Choosing N-representability conditions beyond P, Q and G: 11 electrons in 8 orbitals of the radical N=C(N)[S] with its C–S bond stretched to 3.05 Å

The radical CH₃N₂S (SMILES N=C(N)[S], with its heavy atoms numbered from the left), with its C–S bond stretched from 1.75 to 3.05 Å. Bond lengths in Å: N1–C 1.27. We keep 11 electrons in 8 localized ROHF/6-31G orbitals of the doublet, and freeze the other 28. Filled in the mean field: 1 = s(S), 2 = sp(N1), 3 = π(N1–C), 4 = σ(C–S), 5 = p(S). Half filled: 6 = p′(S). Empty: 7 = σ*(N1–C–S), 8 = π*(N1–C).

H = Σ h_pq E_pq + ½ Σ (pq|rs)(E_pq E_rs − δ_qr E_ps), where E_pq = a_p†a_q + b_p†b_q, and a and b annihilate up and down electrons. Our bounds are for this finite model, defined by these rounded integrals, with h_pq = h_qp, (pq|rs) = (qp|rs) = (rs|pq) and all others zero. Repulsion integrals under 6 were replaced by their mean field. All energies are in millihartree.
h11 = −3817, h22 = −3366, h33 = −3180, h44 = −3207, h55 = −3241, h66 = −3269, h77 = −3004, h88 = −2708, h12 = −2, h14 = −120, h17 = 84, h23 = 1, h24 = 40, h25 = 4, h27 = −21, h28 = −6, h34 = −3, h36 = 19, h37 = 12, h38 = −144, h45 = −1, h47 = 135, h68 = −6, h78 = 1
(11|11) = 525, (11|22) = 136, (11|33) = 142, (11|44) = 357, (11|55) = 468, (11|66) = 475, (11|77) = 265, (11|88) = 154, (22|22) = 675, (22|33) = 510, (22|44) = 206, (22|55) = 136, (22|66) = 135, (22|77) = 344, (22|88) = 418, (33|33) = 534, (33|44) = 233, (33|55) = 143, (33|66) = 143, (33|77) = 354, (33|88) = 469, (44|44) = 366, (44|55) = 326, (44|66) = 330, (44|77) = 340, (44|88) = 271, (55|55) = 462, (55|66) = 416, (55|77) = 247, (55|88) = 155, (66|66) = 475, (66|77) = 249, (66|88) = 155, (77|77) = 423, (77|88) = 401, (88|88) = 512
(14|14) = 58, (15|15) = 101, (16|16) = 103, (17|17) = 32, (23|23) = 55, (24|24) = 15, (27|27) = 79, (28|28) = 32, (37|37) = 10, (38|38) = 132, (45|45) = 16, (46|46) = 16, (47|47) = 120, (48|48) = 11, (56|56) = 26, (57|57) = 8, (67|67) = 8, (78|78) = 18
(11|14) = −12, (11|17) = 7, (11|24) = 31, (11|27) = −43, (11|38) = −14, (11|47) = −119, (11|68) = 9, (22|14) = 11, (22|17) = −10, (22|24) = −10, (22|27) = 150, (22|28) = 6, (22|36) = −7, (22|37) = −6, (22|38) = 128, (22|47) = 78, (22|68) = −6, (33|14) = 14, (33|17) = −13, (33|24) = −30, (33|27) = 66, (33|36) = −6, (33|38) = 75, (33|47) = 97, (33|68) = −6, (44|14) = 24, (44|17) = −19, (44|24) = −6, (44|27) = −49, (44|38) = −42, (44|47) = −7, (55|24) = 25, (55|27) = −38, (55|38) = −14, (55|47) = −96, (55|68) = 7, (66|24) = 25, (66|27) = −38, (66|38) = −14, (66|47) = −98, (66|68) = 9, (77|12) = 6, (77|14) = 17, (77|17) = −18, (77|24) = −33, (77|27) = −23, (77|38) = −44, (77|47) = 86, (88|12) = 6, (88|14) = 16, (88|17) = −17, (88|24) = −44, (88|27) = 10, (88|38) = −29, (88|47) = 128
(12|14) = 12, (12|17) = −9, (14|17) = −43, (14|47) = 6, (15|45) = 6, (16|46) = 6, (17|47) = −7, (23|28) = 37, (23|37) = 10, (23|78) = 15, (24|27) = 11, (24|38) = 18, (24|47) = −39, (27|38) = 73, (27|47) = −6, (28|37) = 13, (28|48) = −7, (34|48) = −6, (34|78) = −7, (37|48) = −6, (38|47) = −31, (45|57) = −11, (46|67) = −12, (48|78) = 11

How cheaply can we bound the energy E of the lowest doublet to within 4? The variational 2-RDM (two-electron reduced density matrix) lower bound, or bootstrap, is a semidefinite program. Its unknowns are the one- and two-body moments (expectation values), and it minimizes ⟨H⟩ under conditions that the true state meets. The moments that it finds, the minimizer, need not be those of any state. They can be taken real, and averaged over spin rotations. For an open shell, averaging over rotations makes the program smaller but the bound weaker. We start with the sum rules ⟨N⟩ = 11, ⟨E_pq N⟩ = 11⟨E_pq⟩ and ⟨S²⟩ = ¾, and with ⟨O†O⟩ ≥ 0 for every O that removes two electrons (the P condition), adds two (Q) or moves one (G). At each step we try further conditions, going on to larger ones, up to a limit, if none gains much. We shortlist them by their results, and from that list keep the cheapest that meets the target, or else the cheapest that gains at least three quarters as much as the best.

For orbital 1, say, α1 = a1†a1, β1 = b1†b1, α1′ = 1 − α1, n1 = E11, m1 = 2 − n1, q1 = n1 − 1, S1 is its spin, and z1, s1 and d1 project on zero, single and double occupation. A configuration lists the number of electrons in each orbital. The upper bound comes from a truncated configuration-interaction (CI) trial state, here multireference CISD (up to two electrons moved from 22222100 or 22202120), at −21403.50. Its main configurations, with their weights rounded down, are 22222100 91.1%, 22202120 3.8%, 22022102 1.7%, 22212110 1.2%, 21122111 0.82%, 22112111 0.23%. We build several such states with the help of full CI, which is affordable here, and pick one with a small error. Full CI also guides the search, by showing how much is left to gain. Numbers are computed in floating point unless they are called proved. Proved bounds are rounded outwards. Unproved energies and gains can be off by 1 in their last digit, as we round them so that they add up. Working uses the printed numbers, an expectation value given without working uses the unrounded moments, and a 0 may be a small number rounded.

Step 1. P, Q and G give −21418.43, which leaves a gap of 14.93. We show a few of the moments, rounded, in units of 10⁻³. We mostly pick ones that differ a lot from the trial state's, or that a test below depends on.
moment | meaning | trial state | minimizer
d7 | σ*(N1–C–S) doubly occupied | 43 | 65
q6 | excess electrons in p′(S) | 0 | 38
s6 | p′(S) singly occupied | 1000 | 962
m3n7 | holes in π(N1–C) times electrons in σ*(N1–C–S) | 15 | 48
m3n8 | holes in π(N1–C) times electrons in π*(N1–C) | 88 | 113
S3·S7 | spin correlation of π(N1–C) and σ*(N1–C–S) | 2 | 8
E74² | a pair from σ(C–S) to σ*(N1–C–S) | −383 | −459
Against the trial state, the minimizer changes the terms of H that move no electrons by +23.0. Among the others, it saves most on moving a pair from σ(C–S) to σ*(N1–C–S) (−9.0), then two electrons from sp(N1) and π(N1–C) to σ*(N1–C–S) and π*(N1–C) (−6.8), then an electron from π(N1–C) to π*(N1–C) (−4.5).

To find the numbered tests, we scan thousands of simple inequalities at the minimizer, and pick a few that it breaks, favouring short ones with a large estimated gain. For contrast, we sometimes add one that it meets.

(1) The spin of π(N1–C) can couple to σ*(N1–C–S) only while that holds one electron, and S3·S7 is −¾ in a singlet and ¼ in a triplet. So S3·S7 ≤ ¼ s7.
⟨¼ s7 − S3·S7⟩ = ¼(12) − 8 = −5, which is impossible. The trial state gives 3.9. Mixing in 5/8.9 ≈ 56% of the trial state would repair it, so alone it can close at most that much of the gap.

(2) X = β7 + α8 − α3′ takes integer values, so X(X − 1) ≥ 0.
⟨½X(X − 1)⟩ = ⟨α3′ − α3′β7 − α3′α8 + β7α8⟩ = 34 − 15 − 32 + 7 = −6, which is impossible. The trial state gives 1.1.

Erdahl's T1 condition is ⟨O†O + OO†⟩ ≥ 0 for any sum O of products of three annihilators. The three-body terms cancel. T2 is like T1, but for products of a creator followed by two annihilators. Braces limit O to some orbitals. Three sets in braces give the orbitals for each of O's three factors. Doublet or quartet limits O to that spin. We can ask that a few orbitals have a positive reduced density matrix, with only the electron numbers and spins that the other orbitals can complete. Its higher moments are new unknowns, shared with any other condition on those orbitals.
A condition's cost is its number of Lagrange multipliers: one for an equation or inequality, and r(r + 1)/2 for each spin block with r rows, which makes 6304 for P, Q and G. Its least eigenvalue is that of its matrix at the current minimizer, in the moments' units, with a row for each distinct product of operators. Its gain is the rise in the bound when we add it and solve again. A density matrix has a row for each allowed state. Higher moments are chosen to make the least eigenvalue as large as possible, even where kept conditions share them.
To search for good orbitals for a type of condition, we estimate the gains of many choices, solve with up to three of the most promising, and list the best. Other candidates may just take the orbitals of a numbered test. In all we solve with 11 conditions, and list 7.
condition | cost | least eigenvalue | gain
(1) alone | 1 | – | 0.29
density matrix of {3,7} | 15 | −2.6 | 0.29
density matrix of {3,7,8} | 104 | −0.70 | 0.86
T2 on {4,7}†{2,3}{7,8} | 172 | −9.3 | 1.30
T1 on {1,2,4,7} | 220 | −11 | 1.64
quartet T2 on {2,4,6,7} | 300 | −11 | 1.24
doublet T2 on {2,4,7}†{3,8}{2,4,7} | 666 | −12 | 2.02
We keep T1 on {1,2,4,7}, and the gap falls to 13.29.

Step 2. The unit is now 10⁻⁴.
moment | meaning | trial state | minimizer
d8 | π*(N1–C) doubly occupied | 195 | 274
q6 | excess electrons in p′(S) | 1 | 285
s6 | p′(S) singly occupied | 9999 | 9711
m3n7 | holes in π(N1–C) times electrons in σ*(N1–C–S) | 151 | 593
E74² | a pair from σ(C–S) to σ*(N1–C–S) | −3834 | −4494

(3) W = 2 S3·S8 + S7·S8 vanishes unless π*(N1–C) has an unpaired electron. If only orbital 3 has one too, W ≥ −3/2, and if only 7 has, W ≥ −¾. If both have, W is ¾ in the quartet and −¾ ± ½√3 in the doublets. So, rounding down, W ≥ −(13/8) s8.
⟨(13/8) s8 + 2 S3·S8 + S7·S8⟩ = (13/8)(94) + 2(−114) + (−58) ≈ −133, which is impossible. The trial state gives 11.7.

(4) X = α7 + β8 − α2′ − β3′ takes integer values, so X(X − 1) ≥ 0.
⟨½X(X − 1)⟩ = ⟨α2′ + β3′ + α2′β3′ − α2′α7 − α2′β8 − β3′α7 − β3′β8 + α7β8⟩ = 144 + 371 + 57 − 141 − 68 − 181 − 317 + 67 = −68, which is impossible. The trial state gives 15.9. So alone it can close at most 68/83.9 ≈ 81% of the gap.

We solve with 18 conditions, and list 12.
condition | cost | least eigenvalue | gain
(4) alone | 1 | – | 0.66
(3) alone | 1 | – | 0.47
quartet T2 on {3,4,8} | 45 | −84 | 0.64
density matrix of {3,4,8} | 104 | −6.3 | 0.88
density matrix of {3,7,8} | 104 | −8.1 | 1.18
T1 on {2,3,7,8} | 220 | −122 | 1.60
doublet T2 on {3,7,8}†{3,4}{4,7} | 231 | −117 | 0.60
doublet T2 on {2,4,7}†{3,8}{2,4,7} | 666 | −134 | 1.42
T1 on {2,3,4,7,8} | 875 | −130 | 3.86
quartet T2 on {2,3,4,7,8} | 1275 | −94 | 2.06
density matrices of {2,3,4,8} and {3,4,7,8} | 1694 | −3.5 | 3.67
doublet T2 on {2,3,4,7}†{3,8}{2,3,4,7,8} | 2080 | −158 | 2.39
The last addition has raised the gain of the density matrix of {3,7,8} from 0.86 to 1.18. We keep T1 on {2,3,4,7,8}, and the gap falls to 9.43.

Step 3.
moment | meaning | trial state | minimizer
d7 | σ*(N1–C–S) doubly occupied | 432 | 554
q6 | excess electrons in p′(S) | 1 | 311
s6 | p′(S) singly occupied | 9999 | 9684
m3n7 | holes in π(N1–C) times electrons in σ*(N1–C–S) | 151 | 470
E74 | an electron from σ(C–S) to σ*(N1–C–S) | 643 | 674

(5) This tests the amplitude for moving an electron from σ(C–S) to σ*(N1–C–S) with the T2 operators u = b7†a4a7, v = b2†a2a4 and w = b6†a6a7, writing (u,v) for ⟨u†v + vu†⟩.
(u,u) = ⟨α4α7β7′ + α4′α7′β7⟩ = ⟨α7 − α4′α7 + α4′β7 − α7β7⟩ = 660 − 572 + 530 − 554 = 64
(v,v) = ⟨α2β2′α4 + α2′β2α4′⟩ = ⟨β2′ − α2′β2′ + α2′α4′ − β2′α4′⟩ = 130 − 61 + 46 − 47 = 68
(w,w) = ⟨α6β6′α7 + α6′β6α7′⟩ = ⟨β6 − α6β6 + α6α7 − β6α7⟩ = 5155 − 313 + 392 − 464 = 4770
(u,v) = ⟨a2†b7†b2a7⟩ = 59
(u,w) = ⟨−a6†b7†b6a4⟩ = −719
(v,w) = 0
For O = 8u − 4v + w, (O,O) = 64(64) + 16(68) + 4770 − 64(59) + 16(−719) − 8(0) = −5326, which is impossible. The trial state gives 3157.

(6) X = α7 + α8 − α2′ − α3′ takes integer values, so X(X − 1) ≥ 0.
⟨½X(X − 1)⟩ = ⟨α2′ + α3′ + α2′α3′ − α2′α7 − α2′α8 − α3′α7 − α3′α8 + α7α8⟩ = 130 + 366 + 29 − 125 − 54 − 106 − 316 + 63 = −13, which is impossible. The trial state gives 1.2.

We solve with 9 conditions, and list 7.
condition | cost | least eigenvalue | gain
(6) alone | 1 | – | 0.06
(5) with any coefficients | 6 | −68 | 0.69
T2 on {2,6,7}†{2,7}{4,6} | 378 | −70 | 0.71
density matrix of {2,3,7,8} | 847 | −0.47 | 0.86
density matrix of {2,4,6,7} | 847 | −4.7 | 2.06
T1 on {3,4,6,7,8} | 875 | −109 | 0.29
density matrices of {2,3,4,8} and {3,4,7,8} | 1694 | −0.99 | 1.19
We keep the density matrix of {2,4,6,7}, and the gap falls to 7.37.

Step 4.
moment | meaning | trial state | minimizer
q6 | excess electrons in p′(S) | 1 | 3985
s6 | p′(S) singly occupied | 9999 | 6014
m3m4 | holes in π(N1–C) times holes in σ(C–S) | 62 | 418
m5n8 | holes in p(S) times electrons in π*(N1–C) | 0 | 311
E74 | an electron from σ(C–S) to σ*(N1–C–S) | 643 | 662
Against the trial state, the minimizer changes the terms of H that move no electrons by +21.1. Among the others, it saves most on moving an electron from σ(C–S) to σ*(N1–C–S) (−6.7), then an electron from π(N1–C) to π*(N1–C) (−3.7), then an electron from sp(N1) to σ*(N1–C–S) (−3.3).

(7) This tests the spins and occupations of π(N1–C), p(S) and π*(N1–C) with the T1 operators u = a3b5a8, v = a3a5b8 and w = b3a5a8.
(u,u) = ⟨α3β5α8 + α3′β5′α8′⟩ = ⟨α8 + α3′β5′ − α3′α8 − β5′α8⟩ = 345 + 48 − 313 − 101 = −21, which is already impossible
(v,v) = ⟨α3α5β8 + α3′α5′β8′⟩ = ⟨β8 + α3′α5′ − α3′β8 − α5′β8⟩ = 345 + 94 − 243 − 101 = 95
(w,w) = ⟨β3α5α8 + β3′α5′α8′⟩ = ⟨α8 + β3′α5′ − β3′α8 − α5′α8⟩ = 345 + 48 − 243 − 54 = 96
(u,v) = ⟨−a5†b8†b5a8⟩ = 47
(u,w) = ⟨−a3†b5†b3a5⟩ = 47
(v,w) = ⟨−a3†b8†b3a8⟩ = −70
For O = 2u − v − w, (O,O) = 4(−21) + 95 + 96 − 4(47) − 4(47) + 2(−70) = −409, which is impossible. The trial state gives 73.

(8) Let T = S1 + S6 + S8, the spin of s(S), p′(S) and π*(N1–C), and X = s6 − s1 − s8. If just 6 is singly occupied, X = 1 and a spin is left over, so T² ≥ ¾. Otherwise X ≤ 0. So T² ≥ ¾X.
⟨T² − ¾X⟩ = ⟨(3/2) s1 + (3/2) s8 + 2 S1·S6 + 2 S1·S8 + 2 S6·S8⟩ = (3/2)(18) + (3/2)(180) + 2(2) + 2(0) + 2(−107) = 87, so it holds. The trial state gives 204.

(9) This tests the amplitude for moving two electrons from π(N1–C) and σ*(N1–C–S) to σ(C–S) and π*(N1–C) with the T2 operators u = a4†a3a8, v = a7†a3a8, w = b3†b4a8 and x = b7†a8b8.
(u,u) = ⟨α3α4′α8 + α3′α4α8′⟩ = ⟨α3′ − α3′α4′ − α3′α8 + α4′α8⟩ = 366 − 99 − 313 + 46 = 0
(v,v) = ⟨α3α7′α8 + α3′α7α8′⟩ = ⟨α8 + α3′α7 − α3′α8 − α7α8⟩ = 345 + 100 − 313 − 56 = 76
(w,w) = ⟨β3′β4α8 + β3β4′α8′⟩ = ⟨β4′ − β3′β4′ + β3′α8 − β4′α8⟩ = 595 − 99 + 243 − 70 = 669
(x,x) = ⟨β7′α8β8 + β7α8′β8′⟩ = ⟨β7 − β7α8 − β7β8 + α8β8⟩ = 653 − 95 − 56 + 255 = 757
(u,v) = ⟨a7†a4α3′ − a7†a4α8⟩ = 24 − (−2) = 26
(u,w) = ⟨a4†b4†b3a3⟩ = 60
(u,x) = ⟨−a4†b8†b7a3⟩ = −79
(v,w) = ⟨a7†b4†b3a3⟩ = 6
(v,x) = ⟨−a7†b8†b7a3⟩ = −6
(w,x) = ⟨−b3†b8†b7b4⟩ = −9
For O = 11u − 3v − w + x, (O,O) = 121(0) + 9(76) + 669 + 757 − 66(26) − 22(60) + 22(−79) + 6(6) − 6(−6) − 2(−9) = −2574, which is impossible. The trial state gives 1049.

T2′ extends T2 by letting each of its two squares add its own single annihilators, on any of the same orbitals, to O.
We solve with 23 conditions, and list 12. From a long list like this one we also drop some at random, but never the best of all.
condition | cost | least eigenvalue | gain
T1 on {3,5,8} | 37 | −69 | 0.01
T2 on {3,4,7}†{8}{3,4,8} | 141 | −38 | 0.17
(8) for every choice of orbitals | 168 | – | 0.00
density matrix of {4,5,6,7} | 847 | −1.2 | 1.80
density matrix of {3,4,7,8} | 847 | −1.0 | 0.86
quartet T1 | 1596 | −28 | 0.20
density matrices of {2,3,4,8} and {3,4,7,8} | 1694 | −1.1 | 1.35
T2 on {2,4,7}†{2,4,7}{3,5,8} | 1863 | −37 | 0.28
T2′ on {2,3,4,7,8}†{7,8}{2,3,4,7,8} | 4725 | −47 | 0.72
T1 on {3,8}{1,2,4,5,6,7,8}{1,2,4,5,6,7,8} | 4852 | −84 | 0.62
doublet T2 on {2,3,4,6,7,8}†{3,8}{1,2,3,4,5,7,8} | 10440 | −77 | 0.87
T2′ on {2,3,4,7,8} | 10455 | −67 | 2.38
We keep the density matrix of {4,5,6,7}, and the gap falls to 5.57.

Step 5.
moment | meaning | trial state | minimizer
d8 | π*(N1–C) doubly occupied | 195 | 236
q6 | excess electrons in p′(S) | 1 | 745
s6 | p′(S) singly occupied | 9999 | 9253
S6·S8 | spin correlation of p′(S) and π*(N1–C) | −4 | −157
E74 | an electron from σ(C–S) to σ*(N1–C–S) | 643 | 726

(10) While π*(N1–C) holds one electron, the other orbitals have spin 0 or 1, to make ½ in all. Then S8·S = ½(S² + S8² − (S − S8)²) is ¾ or −¼. So S8·S ≥ −¼ s8.
⟨S8·S⟩ = ⟨¾ s8 + S1·S8 + S2·S8 + S3·S8 + S4·S8 + S5·S8 + S6·S8 + S7·S8⟩ = ¾(170) + 0 + 25 + (−104) + 21 + 45 + (−157) + (−55) = −97.5
⟨¼ s8 + S8·S⟩ = ¼(170) + (−97.5) = −55, which is impossible. The trial state gives 29.7. So alone it can close at most 55/84.7 ≈ 65% of the gap.

We solve with 8 conditions, and list 6.
condition | cost | least eigenvalue | gain
(10) alone | 1 | – | 0.03
(10) for every choice of orbitals | 8 | – | 0.03
density matrix of {3,5,6,8} | 847 | −2.2 | 0.28
T2′ on {2,3,4,7,8} | 10455 | −45 | 1.33
doublet T2 on {2,3,4,5,6,7,8}†{4,7,8}{2,3,4,7,8} | 10878 | −69 | 0.63
T2 on {2,3,4,7,8}†{3,7,8}{2,3,4,6,7,8} | 11010 | −60 | 0.79
We keep T2′ on {2,3,4,7,8}, and the gap falls to 4.24.

Step 6.
moment | meaning | trial state | minimizer
q6 | excess electrons in p′(S) | 1 | 379
s6 | p′(S) singly occupied | 9999 | 9620
z3 | π(N1–C) empty | 189 | 213
S3·S6 | spin correlation of π(N1–C) and p′(S) | 2 | 105
E72E83 | electrons from sp(N1) to σ*(N1–C–S) and from π(N1–C) to π*(N1–C) | −1685 | −1891

(11) The spin of p′(S) can couple to π(N1–C) only while that holds one electron. So S3·S6 ≤ ¼ s3.
⟨¼ s3 − S3·S6⟩ = ¼(179) − 105 ≈ −60, which is impossible. The trial state gives 31. So alone it can close at most 60/91 ≈ 66% of the gap.

Three-positivity is ⟨O†O⟩ ≥ 0 for every O with terms of degree one and three, with the three-body moments as new unknowns.
We solve with 13 conditions, and list 12.
condition | cost | least eigenvalue | gain
(11) alone | 1 | – | 0.03
density matrix of {3,6} | 15 | −32 | 0.03
density matrices of {2,3,6}, {2,5,7}, {3,4,6} and {3,6,8} | 416 | −8.2 | 0.12
T2 on {3,5}†{2,3,5,7,8}{2,4,5,6,8} | 4144 | −66 | 0.09
three-positivity on {3,5,6,8} | 5732 | −46 | 0.18
doublet T2 on {2,3,5,8}†{2,3,4,6}{2,5,6,7,8} | 10440 | −83 | 0.15
T2 on {2,3,4,7,8}†{3,7,8}{2,3,4,6,7,8} | 11010 | −84 | 0.13
T2 on {2,3,5,6,7,8}†{2,3,5,8}{3,5,6,8} | 11421 | −83 | 0.11
T2 on {2,3,4,5,6,7,8}†{3,5,6}{2,3,5,8} | 11886 | −85 | 0.13
all of T1 | 15792 | −83 | 0.20
three-positivity on {2,3,5,6,8} | 21330 | −46 | 0.23
T2′ on {1,2,3,5,6,8} | 30201 | −85 | 0.13
The last addition has cut the gain of T2 on {2,3,4,7,8}†{3,7,8}{2,3,4,6,7,8} from 0.79 to 0.13. We keep three-positivity on {3,5,6,8}, and the gap falls to 4.06.

Step 7.
moment | meaning | trial state | minimizer
q6 | excess electrons in p′(S) | 1 | 374
s6 | p′(S) singly occupied | 9999 | 9624
S2·S5 | spin correlation of sp(N1) and p(S) | 0 | 31
S5·S7 | spin correlation of p(S) and σ*(N1–C–S) | 0 | 21
E72E83 | electrons from sp(N1) to σ*(N1–C–S) and from π(N1–C) to π*(N1–C) | −1685 | −1895
Against the trial state, the minimizer changes the terms of H that move no electrons by +10.7. Among the others, it saves most on moving two electrons from sp(N1) and π(N1–C) to σ*(N1–C–S) and π*(N1–C) (−2.8), then an electron from π(N1–C) to π*(N1–C) (−2.7), then an electron from sp(N1) to σ*(N1–C–S) (−2.4).

(12) While p(S) holds one electron, the other orbitals have spin 0 or 1, to make ½ in all. Then S5·S = ½(S² + S5² − (S − S5)²) is ¾ or −¼. So S5·S ≤ ¾ s5.
⟨S5·S⟩ = ⟨¾ s5 + S1·S5 + S2·S5 + S3·S5 + S4·S5 + S5·S6 + S5·S7 + S5·S8⟩ = ¾(305) + 0 + 31 + 0 + 1 + 0 + 21 + 4 ≈ 286
⟨¾ s5 − S5·S⟩ = ¾(305) − 286 ≈ −57, which is impossible. The trial state gives 0.

condition | cost | least eigenvalue | gain
(12) alone | 1 | – | 0.11
(12) for every choice of orbitals | 8 | – | 0.11
quartet T1 | 1596 | −14 | 0.00
all of T1 | 15792 | −21 | 0.13
three-positivity on {2,3,5,6,8} | 21330 | −3.9 | 0.05
quartet T2 | 25200 | −18 | 0.19
We keep (12) alone, and the gap falls to 3.95.

These seven additions cost 18977, and meet the target. Leaving out each addition in turn would lose 0.00, 0.05, 0.44, 0.71, 1.32, 0.24 and 0.11. For comparison, P, Q and G would leave 8.34 with all of T1 at a cost of 15792, or 2.99 with all of T2′ at a cost of 164856.

For the member of the multiplet with Sz = S, which S₊ annihilates, instead of the average over rotations, P, Q and G alone would cost 18200 and leave an energy gap of 10.07.

For the conditions that we kept, the Lagrange multipliers write H as a constant plus terms with nonnegative expectation values (a sum-of-squares certificate, too long to print). Rounding them and the trial state, checking in exact arithmetic and rounding the result outwards proves −21407.46 ≤ E ≤ −21403.50.
Evaluating the certificate in the trial state shows where the remaining gap is, rounded so as to add up: 0.01 in P, 0.64 in Q, 1.14 in G, 0.13 in T1 on {2,3,4,7,8}, 0.33 in the density matrix of {2,4,6,7}, 0.11 in the density matrix of {4,5,6,7}, 1.44 in T2′ on {2,3,4,7,8} and 0.15 in three-positivity on {3,5,6,8}. The other conditions have under 0.01 each. Full CI gives −21405.80, so 2.30 of the gap is the trial state's own error.